Bounds on the lowest ²B₂ and ⁴B₂ levels of He₂H₂³⁺ (cis chain, R = 1.5 bohr)

Three electrons move in the continuum around fixed nuclei: He(1), H(1), H(2) and He(2) form a chain with bonds R, bond angles of 120° and a dihedral angle of 0°, where R = 1.5. In atomic units Ĥ = h₁ + h₂ + h₃ + 1/r₁₂ + 1/r₁₃ + 1/r₂₃, with h = −∇²/2 − 2/r_He(1) − 1/r_H(1) − 1/r_H(2) − 2/r_He(2). Energies omit the nuclear repulsion, 1/1.5 + 2·2/1.5 + 2·2/2.598 + 4/3 ≈ 6.206. The point group is C2v, with He(1) at (0, −1.50, 0.43), H(1) at (0, −0.75, −0.87), H(2) at (0, 0.75, −0.87) and He(2) at (0, 1.50, 0.43). In each of the sectors ²B₂ (transforming like y) and ⁴B₂, the levels are E₀ ≤ E₁ ≤ …, with each multiplet counted once. Enclose E₀.

Bounds are rounded outwards (lower ones and ρ down, upper ones up). Percentage gaps come from the printed numbers.

The simplest bound unites the centres. With the hydrogen-like g_A = −∇²/2 − 6/r_A, h = (1/3)g_He(1) + (1/6)g_H(1) + (1/6)g_H(2) + (1/3)g_He(2), so dropping the repulsion and filling each g's shells gives at least −40.5 for doublets (1s² 2s) and −27 for quartets (1s 2s 2p). The states of h below −0.88 are counted by the eigenvalues above 1 of its Birman–Schwinger kernel. Expanding that in 2024 Sturmians, with a bound on the rest, shows that eigenvalue number 28 is at most 0.978, so there are only 27: 11×a₁ + 7×b₂ + 6×b₁ + 3×a₂. Gaussian orbitals |i⟩ approximate those, and 4×a₁ + 4×b₂ + b₁ + a₂ more allow for correlation. Bounds on their residuals prove h ≥ Σ eᵢ|i⟩⟨i| − 0.88(1 − P), where P projects on all 37. These are the main ones used below, with their radius about the centre of charge, their mean inverse distance from each kind of centre (which shows where they sit) and their e:

orbital | √⟨r²⟩ | ⟨1/r_He(1)⟩ | ⟨1/r_H(1)⟩ | e
1a₁ | 1.54 | 1.03 | 0.68 | −3.894
1b₂ | 1.68 | 1.18 | 0.58 | −3.727
2a₁ | 1.57 | 0.71 | 0.95 | −2.914
2b₂ | 1.88 | 0.60 | 0.89 | −2.206
1b₁ | 1.9 | 0.50 | 0.56 | −2.170
3a₁ | 1.9 | 0.60 | 0.54 | −2.161
4a₁ | 2.7 | 0.44 | 0.43 | −1.750
1a₂ | 2.4 | 0.51 | 0.46 | −1.740
5a₁ | 2.5 | 0.43 | 0.49 | −1.530

Without repulsion a configuration has its bare energy, the sum of its e. Bazley's projection restores part of the repulsion: by Cauchy–Schwarz, 1/r₁₂ is at least the operator that is (Q r₁₂ Q)⁻¹ on a set Q of orbital pairs and 0 elsewhere. One use of it is to split Ĥ into pairs, as half the sum of hᵢ + hⱼ + 2/rᵢⱼ. Each term is then above −6.885 (³B₂) as a triplet and −6.902 (¹A₁) as a singlet. That gives (3/4)(−6.885 − 6.902) ≥ −10.341 for doublets, which have on average 3/2 pairs of each kind, and (3/2)(−6.885) ≥ −10.328 for quartets, whose three pairs are all triplets. With the three projected repulsions kept together, a state with an electron outside P is only known to lie above the other two electrons' bound plus that electron's −0.88. That is a ceiling on the bounds, at −7.287 − 0.88 = −8.167 for doublets and −7.247 − 0.88 = −8.127 for quartets. With all pairs in Q, the sectors with the lowest bounds are:

sector | lowest configuration | bare | configurations | E₀ ≥
²B₂ | (1a₁)² 1b₂ | −3.894 − 3.894 − 3.727 = −11.515 | 4470 | −9.823
²A₁ | 1a₁ (1b₂)² | −3.894 − 3.727 − 3.727 = −11.348 | 4526 | −9.628
²B₁ | (1a₁)² 1b₁ | −3.894 − 3.894 − 2.170 = −9.958 | 3966 | −8.547
²A₂ | 1a₁ 1b₂ 1b₁ | −3.894 − 3.727 − 2.170 = −9.791 | 3910 | −8.476
⁴B₂ | 1a₁ 1b₂ 2a₁ | −3.894 − 3.727 − 2.914 = −10.535 | 2037 | −9.197
⁴A₂ | 1a₁ 1b₂ 1b₁ | −3.894 − 3.727 − 2.170 = −9.791 | 1883 | −8.522
⁴A₁ | 1a₁ 1b₂ 2b₂ | −3.894 − 3.727 − 2.206 = −9.827 | 1993 | −8.521
⁴B₁ | 1a₁ 1b₂ 1a₂ | −3.894 − 3.727 − 1.740 = −9.361 | 1857 | −8.162

The next bare energies in ²B₂ are 1a₁ 1b₂ 2a₁ at −10.535, (1a₁)² 2b₂ at −9.994 and 1a₁ 1b₂ 3a₁ at −9.782. The next bare energies in ⁴B₂ are 1a₁ 1b₂ 3a₁ at −9.782, 1a₁ 1b₂ 4a₁ at −9.371 and 1a₁ 1b₂ 5a₁ at −9.151. With Q limited to pairs of the lowest orbitals (20 s in all), the ceiling and the first two levels' bounds are:

orbitals | ²B₂ ceiling | E₀ ≥ | E₁ ≥ | ⁴B₂ ceiling | E₀ ≥ | E₁ ≥
2 | −8.187 | −10.181 | −9.944 | −8.146 | −10.181 | −9.428
3 | −8.184 | −9.922 | −9.511 | −8.142 | −9.424 | −9.291
4 | −8.184 | −9.915 | −9.423 | −8.141 | −9.423 | −9.256
6 | −8.178 | −9.899 | −9.062 | −8.135 | −9.249 | −9.006
9 | −8.173 | −9.879 | −9.054 | −8.131 | −9.235 | −8.782
13 | −8.173 | −9.873 | −9.036 | −8.131 | −9.227 | −8.548
27 | −8.171 | −9.862 | −9.026 | −8.129 | −9.219 | −8.471
32 | −8.170 | −9.847 | −8.996 | −8.129 | −9.205 | −8.456
37 | −8.167 | −9.823 | −8.983 | −8.127 | −9.197 | −8.449

For a normalized ψ of K symmetrized correlated Gaussians, λ = ⟨Ĥ⟩ is an upper bound and r = (Ĥ − λ)ψ is the residual. If λ < ρ ≤ E₁, then (Ĥ − E₀)(Ĥ − ρ) ≥ 0, which gives Temple's E₀ ≥ λ − ‖r‖²/(ρ − λ). Even with half its kinetic energy, h is certified to stay above −6.8. So with T the electrons' kinetic energy and any s > 0, Ĥ + c ≥ (T + s)/2 for c = 20.4 + s/2. Dividing the product by Ĥ + c discounts the residual's short wavelengths, and gives the weighted bound E₀ ≥ λ − μ(ρ + c)/(ρ − λ) for a certified μ ≥ 2⟨r|(T + s)⁻¹|r⟩. Both norms are rounded up far enough to cover the rounding of λ.

²B₂ has ρ = −8.983, s = 5 and c = 22.9:

K | λ | ‖r‖² | μ | Temple's bound | weighted bound | seconds
4 | −9.575 | 8.60 | 0.219 | −24.2 | −14.724 | 0.1
8 | −9.677 | 6.75 | 0.115 | −19.41 | −11.984 | 0.3
16 | −9.727 | 4.87 | 0.0490 | −16.28 | −10.644 | 0.9
32 | −9.748 | 3.15 | 0.0191 | −13.87 | −10.096 | 2.6
64 | −9.756 | 1.92 | 0.00641 | −12.24 | −9.872 | 9.8
128 | −9.7585 | 1.07 | 0.00157 | −11.14 | −9.7867 | 39
256 | −9.75916 | 0.547 | 0.000404 | −10.464 | −9.76641 | 160

In the last row ρ − λ = 0.77616, so the weighted bound subtracts 0.000404·13.917/0.77616 ≤ 0.00725.

⁴B₂ has ρ = −8.449, s = 5 and c = 22.9:

K | λ | ‖r‖² | μ | Temple's bound | weighted bound | seconds
4 | −9.081 | 6.48 | 0.113 | −19.4 | −11.665 | 0.1
8 | −9.130 | 4.92 | 0.0575 | −16.36 | −10.351 | 0.3
16 | −9.161 | 3.42 | 0.0250 | −13.97 | −9.669 | 0.9
32 | −9.172 | 1.98 | 0.00861 | −11.92 | −9.345 | 2.9
64 | −9.1755 | 1.10 | 0.00229 | −10.69 | −9.2211 | 11
128 | −9.1764 | 0.625 | 0.000613 | −10.036 | −9.1886 | 40
256 | −9.17663 | 0.343 | 0.000136 | −9.649 | −9.17934 | 170

In the last row ρ − λ = 0.72763, so the weighted bound subtracts 0.000136·14.451/0.72763 ≤ 0.00271.

Here are the lower bounds together. In brackets is each one's gap to the best upper bound, relative to the ionization energy (the ion's ground energy, from a separate trial function, less this level's upper bound: −7.278 + 9.759 = 2.481 for ²B₂) and the mean electron repulsion (1.310 for ⁴B₂).

method | ²B₂ | ⁴B₂
united centres | −40.5 (1239%) | −27 (1361%)
bare | −11.515 (71%) | −10.535 (104%)
pairs | −10.341 (23%) | −10.328 (88%)
Bazley, 37 orbitals | −9.823 (2.6%) | −9.197 (1.6%)
Temple | −10.464 (28%) | −9.649 (36%)
weighted | −9.76641 (0.29%) | −9.17934 (0.21%)
E₀ ∈ | [−9.76641, −9.75916] | [−9.17934, −9.17663]

⁴B₂ − ²B₂ is in [0.57982, 0.58978], and the first row whose bound on ⁴B₂ proves that order is "Bazley, 37 orbitals". Adding at least 6.206 for the centres puts ²B₂ above −3.561, at least 1.286 above separated ground-state He + He⁺ + H⁺ + H⁺ (at most −(2 − 5/16)² − 2 ≤ −4.847, by a screened 1s² trial function). Adding at least 6.206 for the centres puts ⁴B₂ above −2.974, at least 1.526 above separated ground-state He⁺ + He⁺ + H + H⁺ (−2 − 2 − 1/2 = −4.5). The lowest doublet is ²B₂, as the same methods give ²A₁ ≥ −9.628, ²B₁ ≥ −8.547 and ²A₂ ≥ −8.476. The lowest quartet is ⁴B₂, as the same methods give ⁴A₂ ≥ −8.522, ⁴A₁ ≥ −8.521 and ⁴B₁ ≥ −8.162. The last trial functions have these means, which are not bounds (Σ runs over the electrons or their pairs, and equivalent centres are averaged):

state | kinetic energy | r₁₂ | Σ1/rᵢⱼ | Σ1/r_He(1) | Σ1/r_H(1)
²B₂ | 4.695 | 2.41 | 1.613 | 3.028 | 1.978
⁴B₂ | 5.329 | 2.58 | 1.310 | 2.878 | 2.152